Magnetization steps of spins 1/2 on a ring of 16 with third-neighbour bonds

All 16 sites have spin s = 1/2. H = Σ J Sᵢ·Sⱼ over 32 bonds:
J = 1 on the path 1–2–…–16, 1–4, 1–14, 1–16, 2–5, 2–15, 3–6, 3–16, 4–7, 5–8, 6–9, 7–10, 8–11, 9–12, 10–13, 11–14, 12–15, 13–16
Bound the lowest energy E(S) of each total spin. With M the total Sᶻ, which M are provably the ground state's in H − hM?

Bounds on E(S) are rounded outwards (lower ones down, upper ones up). Gaps, steps and percentages come from the printed numbers.

The polarized state has E(8) = 32×0.25 = 8. A magnon Σ uᵢS⁻ᵢ lowers this by ε if εuᵢ = Σⱼ J sⱼ(uᵢ − uⱼ). Here Σⱼ J sⱼ is 2 on every site, which leads to ε(ε − 2)⁶(ε − 4)(ε⁴ − 8ε³ + 22ε² − 24ε + 17/2)² = 0. The largest ε is 4. Magnons are bosons whose hard cores and SᶻSᶻ repulsion (J > 0) only raise the energy, so E(8 − k) ≥ 8 − 4k, and ε is the saturation field. A mode with this ε has u = 1 on {1,3,5,7,9,11,13,15} and −1 on {2,4,6,8,10,12,14,16}.

For S = 3, split H − 2M into solvable pieces and their symmetry images, whose minima add up to a lower bound. S(A) sums the spins on the sites A, and a ⊗ b → c gives the sizes of two spins and of their sum. M′ is a piece's own M:
  0.5 S(1,3)·S(4,16) − 0.5M′ is least at 1 ⊗ 1 → 0: 0.5×(−2) − 0.5×0 = −1 [16 images]
Bonds in several pieces get their full J: 2×0.5 = 1 on 1–2, 1–4 (and bonds equivalent by symmetry). The pieces' fields total 4×0.5 = 2 on every site. The sum is −16×1 = −16, so at M = S, E(S) ≥ −16 + 2S.

A moment bound minimizes ⟨H⟩ requiring only ⟨O†O⟩ ≥ 0 for spin polynomials O of a given degree (at degree 3, scalars and vectors on connected sites), and that S² acts as S(S+1) in the moments used. From degree 2 it also uses two facts about a sector's lowest state: ⟨[H, Sᵢ·Sⱼ×Sₖ]⟩ = 0, and ⟨[O, [H, O]]⟩ ≥ 0 for O = Σ c Sᵢ·Sⱼ. At S = 3 the sizes are 8 (<0.1 s), 220 (0.4 s) and 1375 (5 s) moments. Certified bounds on E(S), with the pieces retuned for each S:
S | multiplets | magnons ≥ | pieces ≥ | degree 1 ≥ | degree 2 ≥ | degree 3 ≥ | trial ≤
7 | 15 | 4.000 | 4.000 | −10.001 | 3.999 | 3.999 | 4.000
6 | 104 | 0.000 | 0.000 | −13.501 | 0.249 | 0.307 | 0.327
5 | 440 | −4.000 | −4.000 | −16.501 | −3.047 | −2.936 | −2.891
4 | 1260 | −8.000 | −7.500 | −19.001 | −5.812 | −5.687 | −5.627
3 | 2548 | −12.000 | −10.000 | −21.001 | −8.028 | −7.928 | −7.856
2 | 3640 | −16.000 | −12.000 | −22.501 | −9.697 | −9.627 | −9.552
1 | 3432 | −20.000 | −12.000 | −23.501 | −10.810 | −10.759 | −10.704
0 | 1430 | −24.000 | −12.000 | −24.001 | −11.347 | −11.298 | −11.275

Relative to the spectrum's width, about 8 + 11.275 = 19.275, the worst gaps to the trial energies are 66% for magnons (at S = 0), 13% for pieces (at S = 2), 73% for degree 1 (at S = 7), 0.96% for degree 2 (at S = 4) and 0.39% for degree 3 (at S = 2).

M = S is lowest wherever its trial energy − hS is below the lower bound − hS′ of every other spin S′. That proves these steps below saturation:
  M = 0 between h = 0 and −10.759 + 11.275 = 0.516
  M = 1 between h = −10.704 + 11.298 = 0.594 and −9.627 + 10.704 = 1.077
  M = 2 between h = −9.552 + 10.759 = 1.207 and −7.928 + 9.552 = 1.624
  M = 3 between h = −7.856 + 9.627 = 1.771 and −5.687 + 7.856 = 2.169
  M = 4 between h = −5.627 + 7.928 = 2.301 and −2.936 + 5.627 = 2.691
  M = 5 between h = −2.891 + 5.687 = 2.796 and 0.307 + 2.891 = 3.198
  M = 6 between h = 0.327 + 2.936 = 3.263 and 4 − 0.327 = 3.673
  M = 7 between h = 4 − 0.307 = 3.693 and 8 − 4 = 4
The widest of these, at M = 0, spans 13% of the saturation field. The graph is bipartite, so Lieb–Mattis gives S = 0 at h = 0 without any numerics.